Rydberg blockade on a 22-site patch of the honeycomb lattice, at detuning Δ = 3

22 atoms sit on a triangular grid of spacing 1 (dots are empty):
 .   .   1   2   .   .
   3   4   .   5   6
 7   .   8   9   .  10
  11  12   .  13  14
15   .  16  17   .   .
  18  19   .   .   .
20   .   .   .   .   .
  21   .   .   .   .
22   .   .   .   .   .
A radius of 2.3 blockades 81 pairs. No such pair may be doubly excited. In units of half the Rabi frequency, H = −Σ σˣᵢ − Δk on the allowed configurations, where k counts excited atoms and Δ = 3. Bound the lowest energy E₀.

Bounds, including those on Hψ/ψ, ⟨k⟩ and the cliques' levels, are rounded outwards (lower ones down, upper ones up) unless marked ≈. Widths come from the printed bounds.

Keeping the blockade only inside the cliques {1,2,4,8}, {3,7}, {5,6,9,10,13,14}, {11,12,15,16,18,19}, {17}, {20,21,22} enlarges the space, which can only lower the energy. Each clique is then a superatom whose drive grows as √size, with lowest level −(3 + √(9 + 4×6))/2 > −4.373, −(3 + √(9 + 4×4))/2 = −4, −(3 + √(9 + 4×3))/2 > −3.792, −(3 + √(9 + 4×2))/2 > −3.562 and −(3 + √(9 + 4×1))/2 > −3.303, so E₀ ≥ −2×4.373 − 4 − 3.792 − 3.562 − 3.303 = −23.403.

Off-diagonal elements are ≤ 0, so E₀ ≥ min Hψ/ψ for any ψ > 0 (Barta). The N(k) configurations with k excitations leave at most F(k) atoms free to be excited. Take ψ = 1.04ᵏ. Then Hψ/ψ (last column) is lowest for an excited set that leaves the most free:
k | N | such a set | its free atoms | F | −k/1.04 − 3k − 1.04F ≥
0 | 1 | {} | {1…22} | 22 | −22.88
1 | 22 | {22} | {1…19} | 19 | −23.73
2 | 150 | {10,22} | {1,2,3,4,7,8,11,12,15…19} | 13 | −21.45
3 | 386 | {2,10,22} | {3,7,11,12,15…19} | 9 | −21.25
4 | 362 | {1,7,18,22} | {6,10,13,14,17} | 5 | −21.05
5 | 105 | {1,7,17,18,22} | {6,10} | 2 | −21.89
6 | 6 | {1,6,7,17,18,22} | {} | 0 | −23.77
So this ψ gives E₀ ≥ −23.77. From above, ψ = 7ᵏ weights the rows by N×49ᵏ, mostly k = 4 (1.8%), k = 5 (25.8%) and k = 6 (72.3%). The unrounded weights give ⟨k⟩ ≥ 5.704, so E₀ ≤ −(3 + 2/7)⟨k⟩ ≤ −18.74.

Now let ψ be any function of k. Barta gives E₀ ≥ −21.95 if every ratio r(k) = ψ(k+1)/ψ(k) has F(k)r(k) ≤ 21.95 − 3k − k/r(k−1). Rounding each down:
  r(0) = 21.95/22 → 0.9977
  r(1) = (21.95 − 3 − 1/0.9977)/19 → 0.9446
  r(2) = (21.95 − 6 − 2/0.9446)/13 → 1.064
  r(3) = (21.95 − 9 − 3/1.064)/9 → 1.1256
  r(4) = (21.95 − 12 − 4/1.1256)/5 → 1.2792
  r(5) = (21.95 − 15 − 5/1.2792)/2 → 1.5206
and finally 21.95 − 18 − 6/1.5206 ≈ 0.0042 ≥ 0. This is a tridiagonal eigenproblem with squared off-diagonals (k+1)F(k) = 22, 38, 39, 36, 25, 12. Rayleigh's upper bound replaces F(k) by its mean (k+1)N(k+1)/N(k), giving 22, 2²×150/22 ≈ 27.3, 3²×386/150 ≈ 23.2, 4²×362/386 ≈ 15.0, 5²×105/362 ≈ 7.25, 6²×6/105 ≈ 2.06.

Barta's and Rayleigh's bounds, each optimized separately, with parameters counted after symmetry and widths relative to the 2.3458 that driving provably gains below −18:
  ψ(k), from the two tridiagonal eigenvalues (6 parameters): [−21.9487, −18.8610], 132%
  a factor per excited atom (22 parameters): [−21.6559, −20.2474], 60%
  × a function of k (27 parameters): [−21.1993, −20.2504], 40%
  × a factor per free atom (47 parameters, 0.6 s): [−20.4466, −20.3318], 4.9%
  eigenvector (all 1032 configurations): [−20.3459, −20.3458]

With 47 parameters, the ψ found by minimizing ⟨H⟩ has min Hψ/ψ ≈ −27.08, while Barta's best ψ has ⟨H⟩ ≈ −20.21.

Eigenvectors also give E₀ ≥ −19.0239 at Δ = 2.75 and −21.6909 at 3.25. By concavity in Δ, the ground state's ⟨k⟩ lies between 4(20.3458 − 19.0239) = 5.2876 and 4(21.6909 − 20.3458) = 5.3804. So a measurement finds one of the 6 maximum independent sets with probability ≥ ⟨k⟩ − 5 ≥ 0.2876 (numerically 0.50).